Testing a 2-RDM bound against second-order perturbation theory: 8 electrons in 6 orbitals of nitryl chloride with its N–O4 bond stretched to 1.30 Å

Nitryl chloride (ClNO₂, SMILES Cl[N+](=O)[O-], with its heavy atoms numbered from the left), with its N–O4 bond stretched from 1.16 to 1.30 Å. It lies in the xy plane. Bond lengths in Å: N–O3 1.16. We keep 8 electrons in 6 localized RHF/6-31G* orbitals, and freeze the other 32. Filled in the mean field: 1 = s(O4), 2 = σ(N–O4), 3 = πz(N–O3), 4 = p(O4). Empty: 5 = πz*(O3–N–O4), 6 = σ*(N–O4).

H = Σ h_pq E_pq + ½ Σ (pq|rs)(E_pq E_rs − δ_qr E_ps), where E_pq = a_p†a_q + b_p†b_q, and a and b annihilate up and down electrons. Our bounds are for this finite model, defined by these rounded integrals, with h_pq = h_qp, (pq|rs) = (qp|rs) = (rs|pq) and all others zero. Repulsion integrals under 3 were replaced by their mean field. All energies are in millihartree.
h11 = −4768, h22 = −5045, h33 = −3160, h44 = −4320, h55 = −3385, h66 = −3954, h12 = −395, h14 = 6, h16 = 190, h24 = 38, h26 = 366, h35 = 425, h46 = 20
(11|11) = 843, (11|22) = 534, (11|33) = 248, (11|44) = 725, (11|55) = 389, (11|66) = 617, (22|22) = 854, (22|33) = 400, (22|44) = 591, (22|55) = 530, (22|66) = 755, (33|33) = 624, (33|44) = 275, (33|55) = 523, (33|66) = 381, (44|44) = 745, (44|55) = 400, (44|66) = 629, (55|55) = 549, (55|66) = 512, (66|66) = 750
(12|12) = 27, (14|14) = 130, (15|15) = 34, (16|16) = 71, (23|23) = 13, (24|24) = 40, (25|25) = 30, (26|26) = 194, (35|35) = 152, (36|36) = 9, (45|45) = 8, (46|46) = 34, (56|56) = 30
(11|12) = −4, (11|14) = 4, (11|16) = 57, (11|26) = −162, (11|35) = −66, (11|46) = 3, (22|12) = 42, (22|16) = −95, (22|24) = −4, (22|26) = 28, (22|35) = −129, (22|46) = −5, (33|14) = −7, (33|16) = −36, (33|24) = −13, (33|26) = 82, (33|35) = 74, (33|46) = −8, (44|12) = 37, (44|14) = 3, (44|16) = −22, (44|26) = −143, (44|35) = −68, (55|12) = 3, (55|16) = −43, (55|24) = −5, (55|26) = 66, (55|35) = −36, (55|46) = −6, (66|12) = 31, (66|16) = −61, (66|24) = −6, (66|26) = −41, (66|35) = −110, (66|46) = −3
(12|16) = −36, (12|26) = −32, (13|15) = −7, (13|23) = −3, (13|25) = 3, (13|56) = 4, (14|24) = 38, (14|35) = −3, (14|46) = −28, (15|23) = 5, (15|25) = −3, (15|36) = 4, (15|56) = −12, (16|26) = −11, (16|35) = 15, (23|25) = −18, (23|36) = 10, (23|56) = −16, (24|35) = −4, (24|46) = −27, (25|36) = −13, (25|56) = 19, (26|35) = −34, (26|46) = −4, (36|56) = −14

To see why a bound on the energy E of the lowest singlet is loose, we weaken the correlation. Let F = Σ ε_p n_p, where ε is the diagonal of the Fock matrix, and replace H by F + λ(H − F). Does the bound get the energy right to second order in λ, and which conditions make it do so? The variational 2-RDM (two-electron reduced density matrix) lower bound, or bootstrap, is a semidefinite program. Its unknowns are the one- and two-body moments (expectation values), and it minimizes ⟨H⟩ under conditions that the true state meets. The moments that it finds, the minimizer, need not be those of any state. They can be taken real, and averaged over spin rotations and the changes of orbitals' signs that leave H unchanged. We start with the sum rules ⟨N⟩ = 8, ⟨E_pq N⟩ = 8⟨E_pq⟩ and ⟨S²⟩ = 0, and with ⟨O†O⟩ ≥ 0 for every O that removes two electrons (the P condition), adds two (Q) or moves one (G). At each step we try further conditions, shortlist them by their results, and from that list keep the cheapest that gains at least two thirds as much as the best, as λ → 0 when we aim at weak coupling and otherwise at λ = 1.

For orbital 1, say, α1 = a1†a1, β1 = b1†b1, α1′ = 1 − α1, n1 = E11, m1 = 2 − n1, S1 is its spin, and z1, s1 and d1 project on zero, single and double occupation. A configuration lists the number of electrons in each orbital. The upper bound comes from a trial state, here the lowest singlet eigenvector, at −20895.707. Its main configurations, with their weights rounded down, are 222200 96.1%, 220220 2.5%, 202202 0.66%, 221210 0.14%, 211211 0.11%, 022202 0.09%. Numbers are computed in floating point unless they are called proved. Proved bounds are rounded outwards. Unproved energies and gains can be off by 1 in their last digit, as we round them so that they add up. Working uses the printed numbers, an expectation value given without working uses the unrounded moments, and a 0 may be a small number rounded.

The ε_p = h_pp + Σ_i [2(pp|ii) − (pi|pi)], summed over filled i, are −1068, −1221, −703, −563, 75 and 502. The mean-field determinant has ⟨H⟩ = −20848.
Second-order perturbation theory lowers the energy by λ² times the sum over excitations of a squared matrix element divided by the rise in F. That is 152²/1556 ≈ 14.85 for 33→55, 194²/3446 ≈ 10.92 for 22→66, 71²/3140 ≈ 1.61 for 11→66, 4(13² − (−13)·(−34) + 34²)/2501 ≈ 1.41 for 23→56, 34²/2130 ≈ 0.54 for 44→66, 34²/2286 ≈ 0.51 for 11→55, 30²/2592 ≈ 0.35 for 22→55, 4(4² − 4·15 + 15²)/2348 ≈ 0.31 for 13→56 and 0.19 for the rest, which add up to 30.69.

At λ = 1, ½ and ¼, the lowest singlet's energy less the determinant's, divided by λ², is −47.707, −36.968 and −33.470. The gaps that P, Q and G leave, divided by λ², are 2.240, 1.333 and 1.151. Their limit as λ → 0 comes from another semidefinite program, for the first- and second-order changes in the moments, and is 1.051. It isn't zero, so P, Q and G get even the second-order energy wrong.

Step 1. We aim at weak coupling, and look at λ = ¼, with the lowest eigenvector there as the trial state. We show a few of the moments, rounded, in units of 10⁻⁶. We mostly pick ones that differ a lot from the trial state's, or that a test below depends on.
moment | meaning | trial state | minimizer
z2 | σ(N–O4) empty | 241 | 262
m3n6 | holes in πz(N–O3) times electrons in σ*(N–O4) | 54 | 232
n5n6 | electrons in πz*(O3–N–O4) times electrons in σ*(N–O4) | 51 | 276
S2·S5 | spin correlation of σ(N–O4) and πz*(O3–N–O4) | 10 | 16
E62² | a pair from σ(N–O4) to σ*(N–O4) | −30426 | −31416
E32E65 | electrons from σ(N–O4) to πz(N–O3) and from πz*(O3–N–O4) to σ*(N–O4) | 446 | 687
E52E63 | electrons from σ(N–O4) to πz*(O3–N–O4) and from πz(N–O3) to σ*(N–O4) | −986 | 4057
Against the trial state, the minimizer changes the terms of H that move no electrons by +0.073. Among the others, it saves most on moving a pair from σ(N–O4) to σ*(N–O4) (−0.048), then two electrons from σ(N–O4) and πz(N–O3) to πz*(O3–N–O4) and σ*(N–O4) (−0.038), then a pair from πz(N–O3) to πz*(O3–N–O4) (−0.029).
With K = n5 + n6 electrons excited, ⟨K(K − 1)⟩/⟨K⟩ would be 1 for double excitations alone. It is 1.00 in the trial state and 1.21 in the minimizer, whose excitations come in larger bunches.

To leading order, a double excitation's probability is the square of its amplitude, the moment that moves two electrons from given filled to given empty spin orbitals. So the sum of those squares, divided by half the number of excited electrons, should be at most 1 to that order. It is 0.999 in the trial state and 1.035 in the minimizer, which gets more amplitude than it pays for in excited electrons.

To find the numbered tests, we scan thousands of simple inequalities at the minimizer, and pick a few that it breaks, favouring short ones with a large estimated gain.

Erdahl's T2 condition is ⟨O†O + OO†⟩ ≥ 0 for any sum O of products of a creator followed by two annihilators. The three-body terms cancel.
(1) This tests the amplitude for moving two electrons from σ(N–O4) and πz*(O3–N–O4) to πz(N–O3) and σ*(N–O4) with the T2 operators u = b2†a2a6, v = b2†a3a5 and w = b3†a2a5, writing (u,v) for ⟨u†v + vu†⟩.
(u,u) = ⟨α2β2′α6 + α2′β2α6′⟩ = ⟨½ m2 − z2 + ⅔ S2·S6⟩ = ½(544) − 262 + ⅔(−18) = −2, which is already impossible
(v,v) = ⟨β2′α3α5 + β2α3′α5′⟩ = ⟨½ m3 − ¼ m2m3 + ¼ m2n5 − ¼ m3n5 + ⅓ S2·S3 + ⅓ S2·S5 + ⅓ S3·S5⟩ = ½(1561) − ¼(193) + ¼(221) − ¼(3085) + ⅓(−14) + ⅓(16) + ⅓(−28) ≈ 7.6
(w,w) = ⟨α2β3′α5 + α2′β3α5′⟩ = ⟨½ m2 − ¼ m2m3 − ¼ m2n5 + ¼ m3n5 + ⅓ S2·S3 + ⅓ S2·S5 + ⅓ S3·S5⟩ = ½(544) − ¼(193) − ¼(221) + ¼(3085) + ⅓(−14) + ⅓(16) + ⅓(−28) ≈ 931
(u,v) = ⟨a2†a6†a5a3⟩ = ⟨⅙ E23E65 − ⅙ E63E25⟩ = ⅙(29) − ⅙(29) = 0
(u,w) = ⟨−a6†b3†b2a5⟩ = ⟨−⅓ E32E65 − ⅙ E62E35⟩ = −⅓(687) − ⅙(−515) ≈ −143
(v,w) = ⟨−a3†b3†b2a2⟩ = ⟨−½ E32²⟩ = −½(215) = −107.5
For O = 7u + 3v + w, (O,O) = 49(−2) + 9(7.6) + 931 + 42(0) + 14(−143) + 6(−107.5) ≈ −1746, which is impossible. The trial state gives 181.

(2) The spin of πz*(O3–N–O4) can couple to σ(N–O4) only while that holds one electron, and S2·S5 is −¾ in a singlet and ¼ in a triplet. So S2·S5 ≤ ¼ s2.
⟨¼ s2 − S2·S5⟩ = ¼(21) − 16 = −10.75, which is impossible. The trial state gives 1.5.

T1 is like T2, but for products of three annihilators. T2′ extends T2 by letting each of its two squares add its own single annihilators, on any of the same orbitals, to O. Braces limit O to some orbitals. Three sets in braces give the orbitals for each of O's three factors. Doublet or quartet limits O to that spin.
A condition's cost is its number of Lagrange multipliers: one for an equation or inequality, and r(r + 1)/2 for each spin block with r rows, which makes 2034 for P, Q and G.
Several candidates are chosen in advance, with each factor on all the filled or all the empty orbitals. They include two blocks of T2′ that we already expect, together, to get the second order right. To search for good orbitals for another condition, we estimate the gains of many choices at the λ that we look at, solve with up to three of the most promising, and list the best at that λ. Other candidates may just take the orbitals of a numbered test. In all we solve with 20 conditions, and list 13.
condition | cost | gap/λ² at 1 | at ½ | at ¼ | as λ → 0
(2) for every choice of orbitals | 30 | 2.232 | 1.270 | 1.083 | 0.987
T1 on {1,2,3,4}{5,6}{5,6} | 146 | 2.121 | 1.236 | 1.056 | 0.960
T2 on {2,3}†{2,3}{5,6} | 172 | 1.771 | 0.678 | 0.526 | 0.442
quartet T1 | 210 | 2.240 | 1.333 | 1.151 | 1.051
quartet T2 on {2,3,5,6} | 300 | 1.188 | 0.390 | 0.282 | 0.234
T2′ on {1,2,3,4}†{5,6}{5,6} | 416 | 1.598 | 0.468 | 0.282 | 0.199
T2 on {5,6}†{1,2,3,4}{1,2,3,4} | 606 | 2.240 | 1.333 | 1.151 | 1.051
T2 on {5,6}†{1,2,3,4}{5,6} | 664 | 1.642 | 0.666 | 0.468 | 0.423
T2′ on {2,3,5,6}†{3,6}{3,5,6} | 898 | 1.318 | 0.489 | 0.367 | 0.336
T2′ on {3,5,6}†{5,6}{2,3,6} | 981 | 1.288 | 0.464 | 0.378 | 0.357
T2 on {1,2,3,5,6}†{2,3}{5,6} | 1030 | 1.405 | 0.550 | 0.415 | 0.349
T2′ on {5,6}†{1,2,3,4}{1,2,3,4} | 1068 | 1.785 | 0.732 | 0.481 | 0.346
T2′ on {1,2,3,4}†{5,6}{5,6} plus T2′ on {5,6}†{1,2,3,4}{1,2,3,4} | 1484 | 1.364 | 0.377 | 0.151 | 0.000
The cheapest that gets the second order right, to these digits, is T2′ on {1,2,3,4}†{5,6}{5,6} plus T2′ on {5,6}†{1,2,3,4}{1,2,3,4}. We keep quartet T2 on {2,3,5,6}.

Step 2. We aim at weak coupling, and look at λ = ¼, with the lowest eigenvector there as the trial state.
moment | meaning | trial state | minimizer
d6 | σ*(N–O4) doubly occupied | 291 | 295
m1n5 | holes in s(O4) times electrons in πz*(O3–N–O4) | 68 | 122
n5n6 | electrons in πz*(O3–N–O4) times electrons in σ*(N–O4) | 51 | 116
S4·S5 | spin correlation of p(O4) and πz*(O3–N–O4) | 0 | −7
E51E63 | electrons from s(O4) to πz*(O3–N–O4) and from πz(N–O3) to σ*(N–O4) | 1401 | −1195

The ratio of squared amplitudes to excited pairs is now 1.009.

(3) An odd number of electrons in πz*(O3–N–O4) leaves a net spin. With Y = n5 − 1 and T = 2 S4 + S5, Y + 2Tz is odd, so its square is at least 1, and averaging over rotations gives 3Y² + 4T² ≥ 3.
⟨Y²⟩ = ⟨1 − n5 + 2 d5⟩ = 1000000 − 1583 + 2(764) = 999945
⟨T²⟩ = ⟨3 s4 + ¾ s5 + 4 S4·S5⟩ = 3(8) + ¾(54) + 4(−7) = 36.5
⟨3Y² + 4T² − 3⟩ = 3(999945) + 4(36.5) − 3000000 = −19, which is impossible. The trial state gives 3.8. Mixing in 19/22.8 ≈ 83% of the trial state would repair it, so alone it can close at most that much of the gap.

(4) This tests the amplitude for moving an electron from s(O4) to σ(N–O4) with the T2 operators u = b6†a2a6, v = b6†a1a6 and w = b5†a3a6.
(u,u) = ⟨α2α6β6′ + α2′α6′β6⟩ = ⟨½ n6 − d6 + ⅔ S2·S6⟩ = 7
(v,v) = ⟨α1α6β6′ + α1′α6′β6⟩ = ⟨½ n6 − d6 + ⅔ S1·S6⟩ = 18
(w,w) = ⟨α3β5′α6 + α3′β5α6′⟩ = ⟨½ n6 + ¼ m3n5 − ¼ m3n6 − ¼ n5n6 + ⅓ S3·S5 + ⅓ S3·S6 + ⅓ S5·S6⟩ = 1001
(u,v) = ⟨a2†a1α6 − a2†a1β6⟩ = ⟨−⅙ E21n6 − ⅓ E61E26⟩ = 10
(u,w) = ⟨−a3†b6†b5a2⟩ = ⟨−⅓ E32E65 − ⅙ E62E35⟩ = −61
(v,w) = ⟨−a3†b6†b5a1⟩ = ⟨−⅓ E31E65 − ⅙ E61E35⟩ = 57
For O = 11u − 7v + w, (O,O) = 121(7) + 49(18) + 1001 − 154(10) + 22(−61) − 14(57) = −950, which is impossible. The trial state gives 229. So alone it can close at most 950/1179 ≈ 81% of the gap.

We can ask that a few orbitals have a positive reduced density matrix, with only the electron numbers and spins that the other orbitals can complete. Its higher moments are new unknowns, shared with any other condition on those orbitals.
We solve with 13 conditions, and list 9.
condition | cost | gap/λ² at 1 | at ½ | at ¼ | as λ → 0
(3) alone | 1 | 1.188 | 0.389 | 0.281 | 0.234
(4) alone | 1 | 1.188 | 0.350 | 0.224 | 0.170
T1 on {1,2,3,4}{5,6}{5,6} | 146 | 1.185 | 0.371 | 0.271 | 0.225
T2′ on {1,2,3,4}†{5,6}{5,6} | 416 | 1.050 | 0.208 | 0.100 | 0.059
density matrix of {1,2,3,6} | 507 | 0.711 | 0.136 | 0.064 | 0.041
T2′ on {5,6}†{1,2,3,4}{1,2,3,4} | 1068 | 0.978 | 0.275 | 0.149 | 0.087
quartet T2 on {1,2,3,5,6} | 1275 | 0.276 | 0.052 | 0.017 | 0.007
T2′ on {1,2,3,4}†{5,6}{5,6} plus T2′ on {5,6}†{1,2,3,4}{1,2,3,4} | 1484 | 0.868 | 0.148 | 0.053 | 0.000
T2′ on {1,2,3}†{1,6}{2,3,5,6} | 1771 | 1.010 | 0.235 | 0.150 | 0.112
The cheapest that gets the second order right, to these digits, is T2′ on {1,2,3,4}†{5,6}{5,6} plus T2′ on {5,6}†{1,2,3,4}{1,2,3,4}. We keep T2′ on {1,2,3,4}†{5,6}{5,6}.

Step 3. We aim at full strength, and look at λ = 1. The unit is now 10⁻⁴.
moment | meaning | trial state | minimizer
n5 | electrons in πz*(O3–N–O4) | 554 | 592
m1n5 | holes in s(O4) times electrons in πz*(O3–N–O4) | 19 | 51
n5n6 | electrons in πz*(O3–N–O4) times electrons in σ*(N–O4) | 27 | 72
E52E63 | electrons from σ(N–O4) to πz*(O3–N–O4) and from πz(N–O3) to σ*(N–O4) | 189 | 294
E61E53 | electrons from s(O4) to σ*(N–O4) and from πz(N–O3) to πz*(O3–N–O4) | −317 | −498
Against the trial state, the minimizer changes the terms of H that move no electrons by +2.44. Among the others, it saves most on moving two electrons from σ(N–O4) and πz(N–O3) to πz*(O3–N–O4) and σ*(N–O4) (−0.80), then two electrons from s(O4) and πz(N–O3) to πz*(O3–N–O4) and σ*(N–O4) (−0.60), then an electron from σ(N–O4) to σ*(N–O4) (−0.46).

We solve with 7 conditions, and list 5.
condition | cost | gap/λ² at 1 | at ½ | at ¼ | as λ → 0
density matrix of {1,2,5,6} | 507 | 0.655 | 0.110 | 0.047 | 0.021
T2 on {5,6}†{1,2,3,4}{5,6} | 664 | 0.987 | 0.183 | 0.078 | 0.035
T2 on {1,2,3,4}†{1,2,3,4}{5,6} | 2608 | 0.904 | 0.146 | 0.058 | 0.028
all of T1 | 2695 | 0.699 | 0.146 | 0.066 | 0.034
T2′ on {1,2,3,5,6}†{5,6}{2,3,5,6} | 2810 | 0.409 | 0.086 | 0.039 | 0.017
We keep T2′ on {1,2,3,5,6}†{5,6}{2,3,5,6}.

Step 4. We aim at full strength, and look at λ = 1.
moment | meaning | trial state | minimizer
n5 | electrons in πz*(O3–N–O4) | 554 | 573
m1n5 | holes in s(O4) times electrons in πz*(O3–N–O4) | 19 | 34
n5n6 | electrons in πz*(O3–N–O4) times electrons in σ*(N–O4) | 27 | 48
E51² | a pair from s(O4) to πz*(O3–N–O4) | −325 | −389
E52E63 | electrons from σ(N–O4) to πz*(O3–N–O4) and from πz(N–O3) to σ*(N–O4) | 189 | 216
Against the trial state, the minimizer changes the terms of H that move no electrons by +1.00. Among the others, it saves most on moving a pair from s(O4) to πz*(O3–N–O4) (−0.22), then two electrons from σ(N–O4) and πz(N–O3) to πz*(O3–N–O4) and σ*(N–O4) (−0.20), then an electron from σ(N–O4) to σ*(N–O4) (−0.19).

We solve with 8 conditions, and list 6.
condition | cost | gap/λ² at 1 | at ½ | at ¼ | as λ → 0
T1 on {1,2,3,4}{5,6}{5,6} | 146 | 0.409 | 0.086 | 0.039 | 0.017
T2 on {5,6}†{1,2,3,4}{5,6} | 664 | 0.408 | 0.085 | 0.036 | 0.014
density matrices of {1,2,3,6} and {1,2,5,6} | 1014 | 0.286 | 0.044 | 0.016 | 0.005
T2 on {1,2,3,6} | 2380 | 0.372 | 0.070 | 0.029 | 0.013
T2 on {1,2,3,4}†{1,2,3,4}{5,6} | 2608 | 0.384 | 0.076 | 0.031 | 0.013
quartet T2 | 4095 | 0.134 | 0.016 | 0.003 | 0.000
The cheapest that gets the second order right, to these digits, is quartet T2. We keep quartet T2.

At λ = 1 the gap is now 0.134, and the error in the second-order energy has gone from 1.051 to 0.000. Leaving out each addition in turn would lose 0.000, 0.000, 0.076 and 0.275 at λ = 1. For comparison, P, Q and G would leave 1.023 with all of T1 at a cost of 2695, or 0.011 with all of T2′ at a cost of 30201.

For the conditions that we kept, the Lagrange multipliers write H as a constant plus terms with nonnegative expectation values (a sum-of-squares certificate, too long to print). Rounding them and the trial state, checking in exact arithmetic and rounding the result outwards proves −20895.842 ≤ E ≤ −20895.707.
Evaluating the certificate in the trial state shows where the remaining gap is, rounded so as to add up: 0.023 in P, 0.014 in Q, 0.028 in G, 0.040 in T2′ on {1,2,3,5,6}†{5,6}{2,3,5,6} and 0.029 in quartet T2. The other conditions have under 0.001 each.